How low can the lattice energy of rigid-ion ThPCl be, over all crystal structures?

Ions are modelled as classical hard spheres with central point charges: Th⁴⁺ of radius 1.05 Å, P³⁻ of radius 2.1 Å and Cl⁻ of radius 1.8 Å. Two ions that don't overlap have the energy Z_i Z_j/r, with r in Å, so the unit is e²/(4πε₀ Å), about 14.4 eV. The radii only define a model, which needn't reproduce a real compound. Bound E₀, the infimum of the Ewald energy per formula unit over all periodic arrangements with the composition ThPCl, at any density and with any cell.

Bounds are rounded outwards (lower ones down, upper ones up). Gaps come from the printed bounds.

Onsager spreads each charge over its ion's surface. By Newton's theorem no pair energy changes, and the total with the self-energies Z²/(2R) is a nonnegative field energy. So E₀ ≥ −(16/1.05 + 9/2.1 + 1/1.8)/2 ≈ −(15.2381 + 4.2857 + 0.5556)/2 ≥ −10.04. Shells of like sign may overlap, since that only lowers their repulsion. So the cations' shells can grow by δ if the anions' shrink by δ. The best δ solves 16/(1.05 + δ)² = 9/(2.1 − δ)² + 1/(1.8 − δ)², and δ = 0.69 gives E₀ ≥ −(16/1.74 + 9/1.41 + 1/1.11)/2 ≈ −(9.1954 + 6.383 + 0.9009)/2 ≥ −8.24.

The contact distances are Th–Th 2.1, Th–P 3.15, Th–Cl 2.85, P–P 4.2, P–Cl 3.9, Cl–Cl 3.6, and the radius ratios are 0.50 and 0.58. Each structure type (or its antitype) below has its free parameters tuned within a range and is shrunk until ions touch. Only the nearest shells are listed.
type | P around Th | Cl around Th | touching, to 0.5% | volume (Å³) | E, at most
PbFCl (c/a = 1.4) | 4 at 3.15, 8 at 6.84 | 1 at 3.40, 4 at 4.61 | Th–P | 156 | −6.527
half-Heusler | 4 at 3.38, 12 at 6.47 | 4 at 3.38, 12 at 6.47 | P–Cl | 119 | −6.415
The first is P4/nmm (origin choice 1) with a = 6.067 and c/a = 1.4, Th at (0, 1/2, 0.1), P at (0, 0, 0), Cl at (0, 1/2, 0.7).
The PbFCl type lies 1.713 above the better smearing bound. No shells overlap in it, so all of that is field energy.

More generally, replace each pair energy by a smooth h_ij(r) that is no larger beyond contact. If the matrix of Fourier transforms ĥ_ij(k) is positive semidefinite, the sum of h over all pairs and self-pairs is a sum of squares over k, so E₀ ≥ −[h_ThTh(0) + h_PP(0) + h_ClCl(0)]/2. A semidefinite program takes h_ij as a Gaussian-smoothed pair energy plus a polynomial in r² times a Gaussian, and interval arithmetic verifies it. Its dual is the relaxed optimum, a set of neighbour shells (uncertified, and counted only above 0.02 neighbours) that no crystal need have. Gaps are relative to the best lattice energy found.
method | P touching Th | Cl touching Th | h_ThTh(0), h_PP(0), h_ClCl(0) | lower bound | gap | seconds (per Gaussian width)
ionic radii | – | – | 15.238, 4.286, 0.556 | −10.04 | 54% | –
shifted radii | – | – | 9.195, 6.383, 0.901 | −8.24 | 26% | –
degree 3 | 5.91 | 2.54 | 7.521, 6.273, 0.929 | −7.362 | 13% | 0.7
degree 7 | 5.4 | 2.04 | 7.1169, 6.3275, 0.8901 | −7.168 | 9.8% | 0.9
degree 15 | 5.22 | 2.01 | 7.06650, 6.31048, 0.89303 | −7.136 | 9.3% | 1.7
degree 23 | 5.21 | 2.01 | 7.0632, 6.3120, 0.8932 | −7.135 | 9.3% | 3.7
So −7.135 ≤ E₀ ≤ −6.527.

nearest shells | relaxed optimum | PbFCl type
Th around Th | 13.2 at 4.92, 0.14 at 6.12 | 4 at 4.61, 4 at 6.07
P around Th | 5.21 at 3.15, 7.94 at 5.43 | 4 at 3.15, 8 at 6.84
Cl around Th | 2.01 at 2.85, 3.56 at 5.09 | 1 at 3.40, 4 at 4.61
P around P | 9.74 at 4.20, 11 at 6.29 | 4 at 4.29, 4 at 6.07
Cl around P | 4.96 at 3.90, 3.24 at 5.96 | 4 at 3.96, 4 at 6.67
Cl around Cl | 4 at 5.62, 5.5 at 7.03 | 4 at 5.47, 4 at 6.07
Without the hard cores between like charges, the bound falls to −7.365, and the optimum has P–P pairs at 3.75 and P–Cl pairs at 3.30.